A donor in a square quantum well in a strong magnetic field

A unit charge sits at the origin, and the electron is kept to −0.5 < z < 0.5 by hard walls, with no image forces. In effective atomic units the nonrelativistic electron has H = ½(p + A)² − 500 − 1/r, with A = 500(−y, x, 0), so B = 1000, and the lowest Landau level is at 0. In the 3D continuum, enclose E, the lowest level with L_z = 0.

Bounds, including those on constants and percentages, are rounded outwards (lower ones down, upper ones up), as are the least and greatest depths. Gaps and percentages come from the printed numbers.

Binding is measured from the empty well's lowest level, ½π² ≈ 4.93480.

The Landau level n costs 1000n. Let Vₙ(z) be the attraction's element between levels 0 and n. A unit charge at the origin has V₀ = √500·g, with ζ = √500·|z| and g = √π exp(ζ²) erfc ζ. That peaks at √(500π) ≤ 39.7, where (Vₙ/V₀)² = 1/4, 9/64 and 25/256 for n = 1, 2, 3, and falls as 1/|z| − 0.001/|z|³. On n ≥ 1, a computed matrix norm gives 1/r ≤ 1.61n√B, so the attraction and E use at most 1.61/√1000 + 4.9349/1000 ≤ 0.056 of those levels' cost. Completing the square on them puts E between the lowest levels of the 1D wells V₀ and
  W = V₀ + Y/0.944,  Y = Σ Vₙχₙ over all n ≥ 1.
Freezing z gives χₙ = Vₙ/(1000n), and Schur's test allows the smoothed χₙ = (1000n + ½p_z²)⁻¹Vₙ, taken on the whole line. The table's Y is summed from unrounded Vₙ.
z | axial attraction | V₀ | V₁ | V₂ | frozen Y | smoothed Y
0 | ∞ | 39.6 | 19.8 | 15 | 0.69 | 0.35
0.01 | 100 | 31.3 | 12.2 | 7.8 | 0.20 | 0.16
0.02 | 50.0 | 25.5 | 7.86 | 4.2 | 0.075 | 0.076
0.04 | 25.0 | 18.2 | 3.61 | 1.4 | 0.014 | 0.019
0.08 | 12.5 | 11.1 | 1.06 | 0.23 | 0.0011 | 0.0018
0.2 | 5.00 | 4.88 | 0.109 | 0.0068 | 1.2e-5 | 1.4e-5

The nodes of u″ = −q²u, q² = 2(depth + ε), count the levels below ε. Take ε = −8.1 with the frozen W's greatest depth in each step, and ε = −5 with V₀'s least. Start from u′(0) = 0, by symmetry, and carry q and u′/u unrounded.
z | greatest | q | final u′/u | least | q | final u′/u
0 to 0.007 | 40.4 | 8.04 | −0.453 | 33.4 | 7.54 | −0.398
0.007 to 0.016 | 33.9 | 7.18 | −0.921 | 27.5 | 6.71 | −0.806
0.016 to 0.025 | 27.8 | 6.28 | −1.29 | 23.2 | 6.03 | −1.14
0.025 to 0.037 | 23.4 | 5.53 | −1.68 | 19 | 5.29 | −1.50
0.037 to 0.05 | 19.1 | 4.69 | −2.01 | 15.7 | 4.63 | −1.81
0.05 to 0.07 | 15.8 | 3.92 | −2.42 | 12.3 | 3.82 | −2.19
0.07 to 0.09 | 12.4 | 2.93 | −2.72 | 10 | 3.16 | −2.50
0.09 to 0.12 | 10.1 | 2.00 | −3.09 | 7.83 | 2.38 | −2.88
0.12 to 0.16 | 7.86 | 0.693i | −3.51 | 6.02 | 1.43 | −3.35
0.16 to 0.23 | 6.05 | 2.02i | −4.26 | 4.26 | 1.22i | −4.24
0.23 to 0.5 | 4.28 | 2.76i | −108 | 1.99 | 2.45i | 1840 (after a node)
With 0 and 1 nodes in z > 0, −8.1 ≤ E ≤ −5.

With fine steps, and χ₁ to χ_N smoothed and used in the trial f(z)(|0⟩ + Σχₙ|n⟩):
N | lower | upper | gap/binding | seconds
0 | −6.494 | −6.456 | 0.33% | 0.2
1 | −6.488 | −6.474 | 0.12% | 0.2
3 | −6.4857 | −6.4797 | 0.053% | 0.2
10 | −6.4851 | −6.4815 | 0.032% | 0.2
40 | −6.4849 | −6.4819 | 0.026% | 0.2
Relative gaps use the electron's binding energy at the best upper bound, 11.4167. The adiabatic approximation, which keeps V₀ alone, has its level between −6.4571 and −6.4563. So the fine steps account for a gap of at most 0.0071%, and that approximation misses between 0.21% and 0.26% of the binding.

The adiabatic state has ⟨V₀⟩ ≈ 12.4 and √⟨z²⟩ ≈ 0.152 (uncertified), and rms distance from the axis √(2/1000) ≈ 0.0447.

Varying L_z:
L_z | lower | upper
0 | −6.4849 | −6.4819
−1 | −3.96965 | −3.96892
−2 | −2.85480 | −2.85435
−3 | −2.15898 | −2.15863
−4 | −1.66084 | −1.66055
−5 | −1.27664 | −1.27638